Is the ground state in a magnetic field rotationally symmetric?

(a) A particle in the plane has H = −∇² − BL + B²r²/4 + v, with L its angular momentum, B = 1 and v = r²/4 + 2/r⁴. Let E(m) be its lowest energy with L = m. Without a field the ground state has m = 0. Prove or refute that it still has.
(b) As in (a), with B = 2.
(c) As in (a), with B = 3.

Bounds are rounded outwards (lower ones down, upper ones up). Differences and percentages come from the rounded numbers as printed.

(a) For ψ = rᵐe^(imθ)f(r) with m ≥ 0, f is a radial function in 2m + 2 dimensions with V = v + B²r²/4 − mB, and E(−m) = E(m) + 2mB.

For m = 2, V = r²/2 − 2 + 2/r⁴. Take f = φ = r^(1/3) e^(−r²/3), so that f′/φ = 1/(3r) − 2r/3. Averaging over the normalized φ², ⟨rⁿ⁺²⟩/⟨rⁿ⟩ = (3n + 20)/4, so ⟨1/r⁴⟩ = 1/7, ⟨1/r²⟩ = 2/7 and ⟨r²⟩ = 5. Then
  kinetic = ⟨4r²/9 − 4/9 + 1/(9r²)⟩ = 20/9 − 4/9 + 2/63 = 38/21
  potential = ⟨r²/2 − 2 + 2/r⁴⟩ = 5/2 − 2 + 2/7 = 11/14
and E(2) ≤ 38/21 + 11/14 = 109/42 < 2.60.

For m = 0, V = r²/2 + 2/r⁴. For real W(r), integrating ‖ψ′ + Wψ‖² by parts gives H = A†A + U, with A = d/dr + W and U = V + div W − W², where div W = W′ + W/r (it is enough to treat ψ that vanish near r = 0). As A†A ≥ 0, E(0) ≥ inf U, and a number lies under U if the difference can be written with no negative term. With W = b + a/r, U = r²/2 − b² + (b − 2ab)/r − a²/r² + 2/r⁴, and inf U is largest near a = −3.81 and b = 2.47. For W = 5/2 − 15/(4r),
  div W = 5/(2r) and W² = 25/4 − 75/(4r) + 225/(16r²)
  U = r²/2 − 25/4 + 85/(4r) − 225/(16r²) + 2/r⁴
  r⁴(U − 47/16) = r⁶/2 − 147r⁴/16 + 85r³/4 − 225r²/16 + 2 = (r − 2)²[(r − 3/4)²(r²/2 + 11r/4 + 887/1376) + (1/86)(r − 55/16)²] + 3r²/16 ≥ 0
so E(0) ≥ 47/16 > 2.93.

So the claim is false. Uncertified, the levels for m = 0 to 4 are 3.236, 2.610, 2.564, 2.805 and 3.151. The proved E(0) − E(2) ≥ 2.93 − 2.6 = 0.33 is 49% of the numerical difference.

(b) For m = 3, V = 5r²/4 − 6 + 2/r⁴. Take f = φ = e^(−r²/2), so that f′/φ = −r. Averaging over the normalized φ², ⟨rⁿ⁺²⟩/⟨rⁿ⟩ = (n + 8)/2, so ⟨1/r⁴⟩ = 1/6 and ⟨r²⟩ = 4. Then
  kinetic = ⟨r²⟩ = 4
  potential = ⟨5r²/4 − 6 + 2/r⁴⟩ = 5 − 6 + 1/3 = −2/3
and E(3) ≤ 4 − 2/3 = 10/3 < 3.334.

For m = 0, V = 5r²/4 + 2/r⁴. With W = ar, U = (5/4 − a²)r² + 2a + 2/r⁴, and inf U is largest near a = 0.605. For W = r/2,
  div W = 1 and W² = r²/4
  U = r² + 1 + 2/r⁴
  r⁴(U − 27/8) = r⁶ − 19r⁴/8 + 2 = (r² − 19/12)²(r² + 19/24) + 53/3456 ≥ 0
so E(0) ≥ 27/8 = 3.375.

So the claim is false. Uncertified, the levels for m = 0 to 5 are 5.5084, 4.0361, 3.4249, 3.2963, 3.3758 and 3.5378. The proved E(0) − E(3) ≥ 3.375 − 3.334 = 0.041 is 1.9% of the numerical difference.

(c) For m = 4, V = 5r²/2 − 12 + 2/r⁴. Take f = φ = r e^(−r²), so that f′/φ = 1/r − 2r. Averaging over the normalized φ², ⟨rⁿ⁺²⟩/⟨rⁿ⟩ = (n + 12)/4, so ⟨1/r⁴⟩ = 1/5, ⟨1/r²⟩ = 2/5 and ⟨r²⟩ = 3. Then
  kinetic = ⟨4r² − 4 + 1/r²⟩ = 12 − 4 + 2/5 = 42/5
  potential = ⟨5r²/2 − 12 + 2/r⁴⟩ = 15/2 − 12 + 2/5 = −41/10
and E(4) ≤ 42/5 − 41/10 = 43/10 = 4.3.

For m = 0, V = 5r²/2 + 2/r⁴. With W = ar, U = (5/2 − a²)r² + 2a + 2/r⁴, and inf U is largest near a = 0.779. For W = r,
  div W = 2 and W² = r²
  U = 3r²/2 + 2 + 2/r⁴
  r⁴(U − 5) = 3r⁶/2 − 3r⁴ + 2 = (r² − 4/3)²(3r²/2 + 1) + 2/9 ≥ 0
so E(0) ≥ 5.

So the claim is false. Uncertified, the levels for m = 0 to 5 are 8.269, 5.951, 4.784, 4.320, 4.194 and 4.214. The proved E(0) − E(4) ≥ 5 − 4.3 = 0.7 is 17% of the numerical difference.